Choosing N-representability conditions beyond P, Q and G: 8 electrons in 7 orbitals of acrylonitrile with its C1–C2 bond stretched to 1.50 Å

Acrylonitrile (C₃H₃N, SMILES C=CC#N, with its heavy atoms numbered from the left), with its C1–C2 bond stretched from 1.33 to 1.50 Å. Bond lengths in Å: C3–N 1.15. We keep 8 electrons in 7 atom-centred combinations of RHF/cc-pVDZ orbitals, and freeze the other 20. They are 1 = sp(N), 2 = sp(C1→C2), 3 = sp(C2→C1), 4 = p(C3), 5 = p(N), 6 = p(C1), 7 = p(C2).

H = Σ h_pq E_pq + ½ Σ (pq|rs)(E_pq E_rs − δ_qr E_ps), where E_pq = a_p†a_q + b_p†b_q, and a and b annihilate up and down electrons. Our bounds are for this finite model, defined by these rounded integrals, with h_pq = h_qp, (pq|rs) = (qp|rs) = (rs|pq) and all others zero. Repulsion integrals under 2 were replaced by their mean field. All energies are in millihartree.
h11 = −2947, h22 = −2550, h33 = −2778, h44 = −2452, h55 = −2784, h66 = −2209, h77 = −2506, h12 = 1, h13 = −5, h23 = −491, h45 = −155, h46 = 8, h47 = −96, h56 = −18, h57 = 8, h67 = −83
(11|11) = 764, (11|22) = 144, (11|33) = 173, (11|44) = 326, (11|55) = 659, (11|66) = 133, (11|77) = 177, (22|22) = 802, (22|33) = 509, (22|44) = 224, (22|55) = 157, (22|66) = 597, (22|77) = 380, (33|33) = 819, (33|44) = 304, (33|55) = 192, (33|66) = 377, (33|77) = 613, (44|44) = 649, (44|55) = 388, (44|66) = 197, (44|77) = 319, (55|55) = 747, (55|66) = 144, (55|77) = 198, (66|66) = 591, (66|77) = 311, (77|77) = 609
(14|14) = 5, (15|15) = 91, (23|23) = 14, (26|26) = 68, (27|27) = 3, (36|36) = 3, (37|37) = 72, (45|45) = 8, (47|47) = 4, (67|67) = 6
(11|45) = −21, (11|46) = −2, (11|47) = −7, (11|56) = 5, (11|57) = 7, (22|12) = −2, (22|23) = 16, (22|45) = −4, (22|46) = 2, (22|47) = −4, (22|56) = 4, (22|67) = −9, (33|23) = 14, (33|45) = −8, (33|46) = 2, (33|47) = −11, (33|57) = 8, (33|67) = −10, (44|45) = −7, (44|47) = −9, (44|67) = −4, (55|45) = −11, (55|46) = −3, (55|47) = −10, (55|56) = 4, (55|57) = 7, (66|12) = −2, (66|45) = −3, (66|46) = 2, (66|47) = −2, (66|56) = 4, (66|67) = −14, (77|23) = −2, (77|45) = −8, (77|46) = 2, (77|47) = −5, (77|57) = 7, (77|67) = −15
(14|15) = −12, (15|17) = 2, (23|67) = 6, (26|27) = 6, (26|36) = 4, (26|37) = 20, (27|36) = 3, (27|37) = 4, (34|37) = −5, (35|37) = 2, (36|37) = 6

How cheaply can we bound the energy E of the lowest singlet to within 0.2? The variational 2-RDM (two-electron reduced density matrix) lower bound, or bootstrap, is a semidefinite program. Its unknowns are the one- and two-body moments (expectation values), and it minimizes ⟨H⟩ under conditions that the true state meets. The moments that it finds, the minimizer, need not be those of any state. They can be taken real, and averaged over spin rotations and the changes of orbitals' signs that leave H unchanged. We start with the sum rules ⟨N⟩ = 8, ⟨E_pq N⟩ = 8⟨E_pq⟩ and ⟨S²⟩ = 0, and with ⟨O†O⟩ ≥ 0 for every O that removes two electrons (the P condition), adds two (Q) or moves one (G). At each step we try further conditions, going on to larger ones, up to a limit, if none gains much. We shortlist them by their results, and from that list keep the cheapest that meets the target, or else the cheapest that gains at least half as much as the best.

For orbital 1, say, α1 = a1†a1, β1 = b1†b1, α1′ = 1 − α1, S1 is its spin, and z1 and s1 project on zero and single occupation. A configuration lists the number of electrons in each orbital. The upper bound comes from a trial state, here the lowest singlet eigenvector, at −13759.068. Its main configurations, with their weights rounded down, are 2111111 25.3%, 2021111 9.9%, 2201111 8.4%, 2110211 7.2%, 2111102 5.5%, 2112011 5.3%. Numbers are computed in floating point unless they are called proved. Proved bounds are rounded outwards. Unproved energies and gains can be off by 1 in their last digit, as we round them so that they add up. Working uses the printed numbers, an expectation value given without working uses the unrounded moments, and a 0 may be a small number rounded.

Step 1. P, Q and G give −13763.835, which leaves a gap of 4.767. We show a few of the moments, rounded, in units of 10⁻⁵. We mostly pick ones that differ a lot from the trial state's, or that a test below depends on.
moment | meaning | trial state | minimizer
s3 | sp(C2→C1) singly occupied | 56754 | 57254
S2·S3 | spin correlation of sp(C1→C2) and sp(C2→C1) | −42283 | −42746
S3·S6 | spin correlation of sp(C2→C1) and p(C1) | −3048 | −3789
S4·S7 | spin correlation of p(C3) and p(C2) | −5987 | −8756
S5·S6 | spin correlation of p(N) and p(C1) | −7908 | −10484
E74 | an electron from p(C3) to p(C2) | 29546 | 31127
E73² | a pair from sp(C2→C1) to p(C2) | −1260 | −2017
Against the trial state, the minimizer changes the terms of H that move no electrons by −8.82. Among the others, it saves most on moving an electron from p(C3) to p(C2) (−4.56).

Erdahl's T1 condition is ⟨O†O + OO†⟩ ≥ 0 for any sum O of products of three annihilators. The three-body terms cancel. T2 is like T1, but for products of a creator followed by two annihilators. The negative eigenvalues of the whole T1 matrix, over spin orbitals, add up to −12611 in those units, with most weight on products of the orbitals 457 (6%), 237 (5%), 456 (5%) and 236 (5%). Those of T2 add up to −62892, led by 6†45 (2%), 7†45 (2%), 4†45 (2%) and 5†45 (2%).

To find the numbered tests, we scan thousands of simple inequalities at the minimizer, and pick a few that it breaks, favouring short ones with a large estimated gain.

(1) This tests the amplitude for moving a pair from sp(C2→C1) to p(C2) with the T1 operators u = a2a3b3 and v = a2a7b7, writing (u,v) for ⟨u†v + vu†⟩.
(u,u) = ⟨α2α3β3 + α2′α3′β3′⟩ = ⟨1 − α2 − α3 − β3 + α2α3 + α2β3 + α3β3⟩ = 100000 − 48788 − 51189 − 51189 + 54 + 28552 + 22562 = 2
(v,v) = ⟨α2α7β7 + α2′α7′β7′⟩ = ⟨1 − α2 − α7 − β7 + α2α7 + α2β7 + α7β7⟩ = 100000 − 48788 − 51462 − 51462 + 25561 + 28065 + 17002 = 18916
(u,v) = ⟨a7†b7†b3a3⟩ = −1008
For O = 20u + v, (O,O) = 400(2) + 18916 + 40(−1008) = −20604, which is impossible. The trial state gives 10203.

(2) X = α2 + α3 + α6 − 1 takes integer values, so X(X − 1) ≥ 0.
⟨½X(X − 1)⟩ = ⟨1 − α2 − α3 − α6 + α2α3 + α2α6 + α3α6⟩ = 100000 − 48788 − 51189 − 47086 + 54 + 22458 + 24489 = −62, which is impossible. The trial state gives 1.9.

Three sets in braces give the orbitals for each of O's three factors. Doublet or quartet limits O to that spin. We can ask that a few orbitals have a positive reduced density matrix, with only the electron numbers and spins that the other orbitals can complete. Its higher moments are new unknowns, shared with any other condition on those orbitals.
A condition's cost is its number of Lagrange multipliers: one for an equation or inequality, and r(r + 1)/2 for each spin block with r rows, which makes 3724 for P, Q and G. Its least eigenvalue is that of its matrix at the current minimizer, in the moments' units, with a row for each distinct product of operators. Its gain is the rise in the bound when we add it and solve again. A density matrix has a row for each allowed state. Higher moments are chosen to make the least eigenvalue as large as possible, even where kept conditions share them.
To search for good orbitals for a type of condition, we estimate the gains of many choices, solve with up to three of the most promising, and list the best. Other candidates may just take the orbitals of a numbered test. In all we solve with 12 conditions, and list 7.
condition | cost | least eigenvalue | gain
(2) alone | 1 | – | 0.211
T1 on {2}{3,7}{3,7} | 11 | −58 | 0.363
(2) for every choice of orbitals | 35 | – | 0.347
density matrix of {2,3,7} | 105 | −13 | 1.182
density matrices of {2,3,6} and {4,5,7} | 210 | −34 | 2.021
quartet T2 on {2,3,4,5,6,7}†{2,6,7}{3,6,7} | 666 | −214 | 1.551
T1 on {6,7}{2,3,5,7}{3,4,6,7} | 885 | −351 | 1.990
We keep the density matrix of {2,3,7}, and the gap falls to 3.585.

Step 2. The unit is now 10⁻⁴.
moment | meaning | trial state | minimizer
S3·S6 | spin correlation of sp(C2→C1) and p(C1) | −305 | −339
S4·S7 | spin correlation of p(C3) and p(C2) | −599 | −815
S5·S6 | spin correlation of p(N) and p(C1) | −791 | −976
E74 | an electron from p(C3) to p(C2) | 2955 | 3095
E62² | a pair from sp(C1→C2) to p(C1) | −118 | −145

The negative eigenvalues of T1 add up to −1284, led by 457 (8%), 467 (7%), 567 (6%) and 456 (5%). Those of T2 add up to −5830, led by 7†67 (3%), 6†45 (3%), 5†45 (3%) and 6†67 (2%).

(3) This tests the amplitude for moving two electrons from sp(C1→C2) and sp(C2→C1) to p(C3) and p(N) with the T1 operators u = a2a3a6 and v = a4a5a6.
(u,u) = ⟨α2α3α6 + α2′α3′α6′⟩ = ⟨1 − α2 − α3 − α6 + α2α3 + α2α6 + α3α6⟩ = 10000 − 4880 − 5120 − 4707 + 11 + 2233 + 2462 = −1, which is already impossible
(v,v) = ⟨α4α5α6 + α4′α5′α6′⟩ = ⟨1 − α4 − α5 − α6 + α4α5 + α4α6 + α5α6⟩ = 10000 − 4838 − 5325 − 4707 + 324 + 2450 + 2102 = 6
(u,v) = ⟨a4†a5†a3a2⟩ = 10
For O = 2u − v, (O,O) = 4(−1) + 6 − 4(10) = −38, which is impossible. The trial state gives 7.4. Mixing in 38/45.4 ≈ 84% of the trial state would repair it, so alone it can close at most that much of the gap.

T2′ extends T2 by letting each of its two squares add its own single annihilators, on any of the same orbitals, to O. A triangle inequality says that the probabilities of an occupation pattern on three spin orbitals and of its opposite have a nonnegative sum.
We solve with 14 conditions, and list 9.
condition | cost | least eigenvalue | gain
(3) alone | 1 | – | 0.043
T1 on {6}{2,4}{3,5} | 46 | −8.1 | 0.050
quartet T2 on {4,5,7}†{4,6,7}{5,6,7} | 171 | −46 | 1.180
density matrices of {2,3,6} and {4,5,7} | 210 | −4.1 | 1.229
T2′ on {4,5}†{4,5}{4,5,7} | 274 | −18 | 0.389
density matrices of {2,3,6}, {4,5,6}, {4,5,7} and {4,6,7} | 420 | −4.3 | 1.440
all triangle inequalities | 728 | −1.7 | 0.011
T1 on {4,5,7}{1,4,6,7}{1,5,6,7} | 796 | −59 | 1.032
density matrix of {4,5,6,7} | 902 | −2.0 | 1.555
We keep quartet T2 on {4,5,7}†{4,6,7}{5,6,7}, and the gap falls to 2.405.

Step 3.
moment | meaning | trial state | minimizer
z1 | sp(N) empty | 14 | 17
S1·S6 | spin correlation of sp(N) and p(C1) | 0 | −5
S4·S7 | spin correlation of p(C3) and p(C2) | −599 | −654
S5·S6 | spin correlation of p(N) and p(C1) | −791 | −846
E74 | an electron from p(C3) to p(C2) | 2955 | 3017

The negative eigenvalues of T1 add up to −586, led by 236 (8%), 237 (5%), 366 (5%) and 277 (5%). Those of T2 add up to −2905, led by 7†36 (3%), 6†67 (3%), 6†27 (3%) and 7†67 (2%).

(4) W = 2 S1·S6 + S1·S4 vanishes unless sp(N) has an unpaired electron. If only orbital 6 has one too, W ≥ −3/2, and if only 4 has, W ≥ −¾. If both have, W is ¾ in the quartet and −¾ ± ½√3 in the doublets. So, rounding down, W ≥ −(13/8) s1.
⟨(13/8) s1 + 2 S1·S6 + S1·S4⟩ = (13/8)(2) + 2(−5) + 0 = −6.75, which is impossible. The trial state gives 0.1.

Braces limit O to some orbitals.
We solve with 14 conditions, and list 8.
condition | cost | least eigenvalue | gain
density matrix of {1,4,6} | 105 | −0.17 | 0.028
quartet T2 on {2,3,4,5,6,7}†{2,6}{3,6} | 171 | −12 | 0.198
(4) for every choice of orbitals | 210 | – | 0.026
density matrices of all pairs | 315 | −1.0 | 0.028
density matrices of {1,2,6}, {1,3,6}, {1,4,6} and {2,3,6} | 420 | −0.69 | 0.209
T1 on {2,3,4,6,7} | 875 | −20 | 0.762
T2′ on {2,3,6,7}†{2,6}{2,3,6} | 898 | −8.2 | 0.143
density matrix of {4,5,6,7} | 902 | −0.68 | 0.375
We keep T1 on {2,3,4,6,7}, and the gap falls to 1.643.

Step 4. The unit is now 10⁻⁵.
moment | meaning | trial state | minimizer
z1 | sp(N) empty | 138 | 168
S1·S6 | spin correlation of sp(N) and p(C1) | 0 | −42
S3·S4 | spin correlation of sp(C2→C1) and p(C3) | −329 | −544
S4·S7 | spin correlation of p(C3) and p(C2) | −5987 | −6402
E74 | an electron from p(C3) to p(C2) | 29546 | 30036
Against the trial state, the minimizer changes the terms of H that move no electrons by −2.52. Among the others, it saves most on moving an electron from p(C3) to p(C2) (−1.44).

The negative eigenvalues of T1 add up to −2401, led by 677 (8%), 455 (6%), 237 (5%) and 236 (5%). Those of T2 add up to −14764, led by 6†67 (4%), 7†67 (3%), 4†45 (3%) and 5†45 (2%).

(5) W = 3 S1·S6 − S1·S7 vanishes unless sp(N) has an unpaired electron. If only orbital 6 has one too, W ≥ −9/4, and if only 7 has, W ≥ −¼. If both have, W is ½ in the quartet and −½ ± ½√13 in the doublets. So, rounding down, W ≥ −(19/8) s1.
⟨(19/8) s1 + 3 S1·S6 − S1·S7⟩ = (19/8)(16) + 3(−42) − 1 = −89, which is impossible. The trial state gives 2.1.

(6) The spin of sp(N) can't pair fully with p(C3), p(N) and p(C1) at once. They have spin j ≤ 3/2, and its product with a spin ½ is at least −(j + 1)/2. So S1·(S4 + S5 + S6) ≥ −(5/4) s1.
⟨(5/4) s1 + S1·S4 + S1·S5 + S1·S6⟩ = (5/4)(16) + (−2) + (−1) + (−42) = −25, which is impossible. The trial state gives 1.2.

Three-positivity is ⟨O†O⟩ ≥ 0 for every O with terms of degree one and three, with the three-body moments as new unknowns.
We solve with 29 conditions, and list 12. From a long list like this one we also drop some at random, but never the best of all.
condition | cost | least eigenvalue | gain
(6) alone | 1 | – | 0.009
density matrix of {1,6,7} | 105 | −2.0 | 0.011
T1 on {4,5,6,7} | 220 | −78 | 0.079
quartet T2 on {4,5,6,7} | 300 | −86 | 0.158
T2′ on {4,5,6} | 606 | −88 | 0.047
T2′ on {4,5,6,7}†{4,6}{4,5,6} | 898 | −111 | 0.089
density matrix of {4,5,6,7} | 902 | −5.7 | 0.360
density matrix of {3,4,6,7} | 902 | −3.3 | 0.629
quartet T2 on {1,3,4,5,6,7}†{1,5,6,7}{4,5,6,7} | 1830 | −87 | 0.237
T1 on {2,3,4,5,6,7} | 2695 | −115 | 0.368
T2′ on {3,4,5,6,7}†{5,7}{3,4,5,6,7} | 4725 | −167 | 0.326
three-positivity on {3,4,6,7} | 5732 | −108 | 0.465
We keep the density matrix of {3,4,6,7}, and the gap falls to 1.014.

Step 5. The unit is now 10⁻⁴.
moment | meaning | trial state | minimizer
S3·S4 | spin correlation of sp(C2→C1) and p(C3) | −33 | −49
S4·S7 | spin correlation of p(C3) and p(C2) | −599 | −632
S5·S6 | spin correlation of p(N) and p(C1) | −791 | −825
E74 | an electron from p(C3) to p(C2) | 2955 | 2988
E51² | a pair from sp(N) to p(N) | −273 | −290

The negative eigenvalues of T1 add up to −240, led by 457 (9%), 567 (8%), 237 (8%) and 236 (7%). Those of T2 add up to −1404, led by 5†23 (3%), 5†45 (3%), 4†45 (3%) and 6†67 (2%).

We solve with 8 conditions, and list 5.
condition | cost | least eigenvalue | gain
all triangle inequalities | 728 | −0.87 | 0.003
T1 on {1,4,7}{1,4,5,7}{2,4,5,6,7} | 1411 | −6.3 | 0.115
density matrices of {1,4,5,7} and {4,5,6,7} | 1804 | −0.51 | 0.506
T2′ on {3,4,5,6,7}†{4,7}{3,4,5,6} | 4285 | −16 | 0.129
three-positivity on {3,4,6,7} | 5732 | 0.30 | 0.000
The last addition has cut the gain of three-positivity on {3,4,6,7} from 0.465 to 0.000. We keep the density matrices of {1,4,5,7} and {4,5,6,7}, and the gap falls to 0.508.

Step 6. The unit is now 10⁻⁵.
moment | meaning | trial state | minimizer
z1 | sp(N) empty | 138 | 140
S1·S2 | spin correlation of sp(N) and sp(C1→C2) | 0 | 8
S2·S4 | spin correlation of sp(C1→C2) and p(C3) | 329 | 497
S3·S4 | spin correlation of sp(C2→C1) and p(C3) | −329 | −506
E74 | an electron from p(C3) to p(C2) | 29546 | 29668

The negative eigenvalues of T1 add up to −4417, led by 257 (6%), 356 (6%), 237 (5%) and 346 (5%). Those of T2 add up to −23427, led by 4†35 (3%), 5†24 (3%), 2†23 (3%) and 3†23 (2%).

(7) The spin of sp(C1→C2) can couple to sp(N) only while that holds one electron, and S1·S2 is −¾ in a singlet and ¼ in a triplet. So S1·S2 ≤ ¼ s1.
⟨¼ s1 − S1·S2⟩ = ¼(12) − 8 = −5, which is impossible. The trial state gives 0.7.

We solve with 12 conditions, and list 9.
condition | cost | least eigenvalue | gain
(7) alone | 1 | – | 0.003
density matrices of {1,2,6}, {1,2,7}, {1,3,6} and {1,3,7} | 420 | −2.3 | 0.036
all triangle inequalities | 728 | −4.7 | 0.003
T2′ on {2,3,6,7}†{3,6}{2,3,7} | 1588 | −16 | 0.034
three-positivity on {2,3,4,7} | 5732 | −28 | 0.172
all of T1 | 6958 | −314 | 0.121
quartet T2 on {1,3,4,5,6,7}†{1,3,4,5,6,7}{2,3,4,5,6,7} | 8001 | −242 | 0.096
T2′ on {2,4,6,7}†{2,3,4,5}{2,3,4,5,6,7} | 11466 | −405 | 0.075
T2′ on {1,2,3,4,6,7} | 30201 | −269 | 0.309
We keep T2′ on {1,2,3,4,6,7}, and the gap falls to 0.199.

These six additions cost 34058, and meet the target. Leaving out each addition in turn would lose 0.000, 0.000, 0.001, 0.104, 0.404 and 0.309. For comparison, P, Q and G would leave 1.250 with all of T1 at a cost of 6958, or 0.122 with all of T2′ at a cost of 74781.

For the conditions that we kept, the Lagrange multipliers write H as a constant plus terms with nonnegative expectation values (a sum-of-squares certificate, too long to print). Rounding them and the trial state, checking in exact arithmetic and rounding the result outwards proves −13759.268 ≤ E ≤ −13759.068.
Evaluating the certificate in the trial state shows where the remaining gap is, rounded so as to add up: 0.005 in P, 0.005 in Q, 0.121 in G, 0.001 in the density matrix of {2,3,7}, 0.002 in T1 on {2,3,4,6,7}, 0.011 in the density matrix of {3,4,6,7}, 0.017 in the density matrices of {1,4,5,7} and {4,5,6,7} and 0.037 in T2′ on {1,2,3,4,6,7}. The other condition has under 0.001.